Exactly solvable pieces for the mixed-spin (3/2, 2) Heisenberg model on the pendant-spin honeycomb lattice, J = (1, 1/3)

Spins 3/2 (A sites) and 2 (B sites) sit on the infinite honeycomb lattice with one extra site hanging from every site. Its 2D cell has four sites (A1, A2, B1, B2), and A2(−1,0) is A2 shifted by (−1,0) cells. Each cell's five bonds form two symmetry classes:
class 1, J₁ = 1: A1–A2, A1–A2(−1,0), A1–A2(0,−1) (making a connected net)
class 2, J₂ = 1/3: A1–B2, A2–B1 (to the pendant sites, making dimers)
H = Σ J Sᵢ·Sⱼ counts each bond once, with ħ = 1. Bound the ground-state energy per site, e.

Decimal bounds are rounded outwards (lower ones down, upper ones up). Gaps and percentages come from the printed numbers.

Let cₖ be the mean of ⟨S·S⟩ over class k. The classes have 3/4 and 1/2 bonds per site, so e = (3/4)c₁ + (1/6)c₂. An operator inequality on a small piece, averaged over its symmetry copies, constrains c₁ and c₂ in any state. Minimizing e under such constraints gives a lower bound. A piece's sites are numbered as listed, and a sum of spins shares its letter with its quantum number.

Single bonds allow −15/4 ≤ c₁ ≤ 9/4 for spins 3/2 and 3/2 and −9/2 ≤ c₂ ≤ 3 for spins 3/2 and 2, so e ≥ −57/16, with the optimum c = (−15/4, −9/2).

Stars.
(a) On the three-arm star {A1, A2, A2(−1,0), A2(0,−1)}, K = S₂+S₃+S₄ and T = S₁+K give S₁·K = (1/2)T(T+1) − (1/2)K(K+1) − 15/8, with minimum −33/4 at (K, T) = (9/2, 3) (next −27/4 at (7/2, 2), then −21/4 at (5/2, 1)). Its three bonds of class 1 give 3c₁ ≥ −33/4, which the last optimum's −45/4 violates.
(b) On the four-arm star {A1, A2, A2(−1,0), A2(0,−1), B2}, K = S₂+S₃+S₄+S₅ and T = S₁+K give S₁·K = (1/2)T(T+1) − (1/2)K(K+1) − 15/8, with minimum −45/4 at (K, T) = (13/2, 5) (next −39/4 at (11/2, 4), then −33/4 at (9/2, 3)). Its bonds 1–2, 1–3, 1–4 (class 1) and 1–5 (class 2) give 3c₁ + c₂ ≥ −45/4, which the last optimum's −63/4 violates.
By (a) and (b), e = (1/12)(3c₁) + (1/6)(3c₁ + c₂) ≥ −11/16 − 15/8 = −41/16, now at c = (−11/4, −3).

Trial states give upper bounds.
Put A2 and B2 down and A1 and B1 up in every cell. Then 3 of 3 and 2 of 2 bonds are antiparallel, so c = (−9/4, −3) and e ≤ −35/16 = −2.1875.
On each antiparallel bond, with i up and j down, now apply exp(−2iθ SˣᵢSʸⱼ), and write s = sin θ, u = cos θ. These gates commute, and a partner of spin S shortens a site's mean spin by u^(2S). Summing 2S over a site's partners gives m = 13 (A1, A2) and 3 (B1, B2). With g = uᵐ⁻¹, a gated bond's ⟨S·S⟩ is multiplied by gᵢgⱼ + s(gᵢ + gⱼ):
  c₁ = −(9/4)u²⁴ − (9/2)su¹²
  c₂ = −3u¹⁴ − 3su² − 3su¹²
At s = 0.09, c ≈ (−2.4265, −3.3589) and e ≤ −2.3796.

Each row keeps the pieces above it, except in the last column. Gaps run from the exact fractions above to the −2.3796 of the gated state, relative to its magnitude.
pieces added | inequalities kept for these pieces (the strongest for each left side) | e ≥ | gap | e ≥ from these and single bonds
single bonds | 4 | −3.5625 | 50% | −3.5625
stars | 4 | −2.5625 | 7.7% | −2.5625
Of the inequalities kept in all rows together, two aren't printed above, as no bound in the table needs them.

So −2.5625 ≤ e ≤ −2.3796. The gated state leaves slack 0.9705 in (a) and 0.6116 in (b). Multiplied by 1/12 and 1/6, that is 44% and 56% of the gap of 0.1829. With e ≤ −2.3796, the inequalities above force −2.750 ≤ c₁ ≤ −2.172; c₂ ≤ −1.902.

Varying J₂ alone needs no new inequality. The bound is then a broken line:
J₂ | optimal c | e ≥
0 to 1/2 | (−11/4, −3) | −33/16 − (3/2)J₂
1/2 to 2 | (−9/4, −9/2) | −27/16 − (9/4)J₂